⁴⁷Ca in the d3/2–f7/2 shell model with pairing and quadrupole forces

⁴⁷Ca is modelled as four protons and eleven neutrons outside an inert ³²S core, in the finite basis of the orbits 0d3/2 and 0f7/2 at ε = 0 and 2.9 MeV. They interact only through isovector pairing of time-reversed states, with G = 0.3 MeV (so that a J = 0 pair in one orbit gains (j + ½)G), and the force −0.07 MeV·(r₁r₂/b²)² P₂(cos θ₁₂) between distinct nucleons, for oscillator orbitals of length b. Bound the ground-state energy E, the lowest of 579 levels.

Bounds are rounded outwards (lower ones down, upper ones up). Gaps come from the printed numbers, and each set of other percentages is rounded to sum to 100%, counting any unlisted rest.

Diagonal elements of the interaction V, in MeV:
d3/2–d3/2, J = 0…3: −0.77, −0.03, 0.10, −0.03
d3/2–f7/2, J = 2…5: −0.16, 0.05, 0.14, −0.07 (T = 0) and −0.16, 0.05, 0.14, −0.07 (T = 1)
f7/2–f7/2, J = 0…7: −1.54, −0.27, −0.16, −0.02, 0.11, 0.18, 0.11, −0.16
Between J = 0 pairs in d3/2, f7/2, V ≈ [−0.77, −0.85; −0.85, −1.54].

Average over all determinants of protons (d3/2)⁴, neutrons (d3/2)⁴ (f7/2)⁷. Pair counts times means of the unrounded V, isospin 0 then 1, are 10·(−0.034) + 18·(−0.043) for d3/2–d3/2 and 21·0.005 for f7/2–f7/2, with a mean of 0 for the other 56 pairs. With Σε = 20.3, this centroid gives E ≤ 19.30.

H is the sum over 105 pairs of V + (ε₁ + ε₂)/14, whose lowest eigenvalues, with their (J, T), are at least −1.814 (0⁺, 1), −0.081 (0⁺, 1), −0.035 (1⁺, 0) and −0.035 (3⁺, 0). So E ≥ 105·(−1.814) ≥ −190.47. By Sasaki's bound one pair state holds at most (15 − 1)/2 = 7 pairs, so filling the multiplets gives E ≥ 21·(−1.814) + 21·(−0.081) + 21·(−0.035) + 42·(−0.035) ≥ −42.00.

Minimizing ⟨H⟩ over two-body density matrices that obey necessary conditions gives a lower bound. Coupled to good angular momentum, the matrix has 24 entries, with ⟨T²⟩ ≥ 63/4. D, Q and G require ⟨O†O⟩ ≥ 0 for O = aa, a†a† and a†a, and T1 and T2 require ⟨O†O + OO†⟩ ≥ 0 for a†a†a† and a†a†a, in blocks labelled by the rank, parity and isospin of O. Where a row's optimum clearly violates a block not yet imposed, one is named. The last row gives up isospin averaging, to fix exactly Z = 4 valence protons.
conditions | blocks, largest size | E ≥ | gap | violated eigenvalue | time
D | 16, 2 | −190.462 | 10027% | G(1⁺, 0): −9.7 | 10 ms
DQ | 32, 2 | −49.626 | 3288% | G(1⁺, 0): −3.3 | 30 ms
DG | 40, 2 | 17.447 | 79% | Q(4⁻, 0): −0.18 | 30 ms
DQG | 56, 2 | 17.880 | 58% | T2(9/2⁻, 1/2): −0.040 | 30 ms
+T1 | 89, 7 | 18.001 | 52% | T2(3/2⁻, 1/2): −0.0056 | 50 ms
+T2 | 128, 20 | 18.061 | 49% | – | 0.2 s
+sharp Z | 142, 40 | 19.069 | 1.2% | – | 0.7 s
From above, Hartree–Fock (60 ms) gives 19.299 and diagonalization in the better parity sector (286 states, 60 ms) gives 19.094. So 19.069 ≤ E ≤ 19.094 MeV, with the lower bound from the +sharp Z row, whose own certificate isn't printed. Gaps to that upper bound are shares of 2.09 MeV, the depth of V's lowest eigenvalue.

In the trial state, the DQG certificate's squares make up its gap of 1.214 MeV (G 90%, D 6%, Q 4%). Of its 24 G blocks, these matter most. Listed, from unrounded values, are the lowest eigenvalue at the DQ optimum, the MeV lost if the block is dropped, its squares' value in the trial state, and the main transitions in its leading square.
block | eigenvalue | loss | value | transitions
(3⁺, 0) | −3.29 | 3.9 | 0.20 | 95% d3/2→d3/2, 5% f7/2→f7/2
(5⁺, 0) | −3.29 | 2.0 | 0.20 | 100% f7/2→f7/2
(1⁺, 0) | −3.29 | 1.7 | 0.13 | 89% d3/2→d3/2, 11% f7/2→f7/2
(7⁺, 0) | −3.29 | 1.0 | 0.44 | 100% f7/2→f7/2
(2⁻, 0) | −2.04 | 0.44 | 0.01 | 99% f7/2→d3/2
(5⁻, 0) | −2.04 | 0.26 | 0.02 | 98% f7/2→d3/2
(4⁻, 0) | −2.04 | 0.10 | 0.05 | 94% f7/2→d3/2, 6% d3/2→f7/2
(3⁻, 0) | −2.04 | 0.059 | 0.04 | 94% f7/2→d3/2, 6% d3/2→f7/2

The orbits' occupations (uncertified), and the number of pairs in the fullest J = 0 isotriplet, with I the total spin:
optimum | d3/2 | f7/2 | pairs | ⟨I²⟩
DQ | 6.52 | 8.48 | 36.47 | −867.6
DQG | 7.61 | 7.39 | 3.11 | 0.0
+T1 | 7.76 | 7.24 | 3.06 | 0.0
+T2 | 7.84 | 7.16 | 3.03 | 0.1
Hartree–Fock | 8.00 | 7.00 | 3.00 | 15.8
diagonalization | 7.90 | 7.10 | 3.00 | 15.8
The +T2 optimum is still no state, as an odd number of nucleons has ⟨I²⟩ ≥ 3/4.

Neighbouring nuclei, with the same H, have these two lower bounds and upper bound:
nucleus | DQG | +T2, proton number fixed exactly | E ≤
⁴⁵Ca | 10.84 | 11.12 | 12.10
⁴⁶Ca | 14.20 | 14.49 | 14.51
⁴⁷Ca | 17.88 | 19.06 | 19.10
Removing a neutron from ⁴⁷Ca changes E by −4.61 to −4.55 MeV.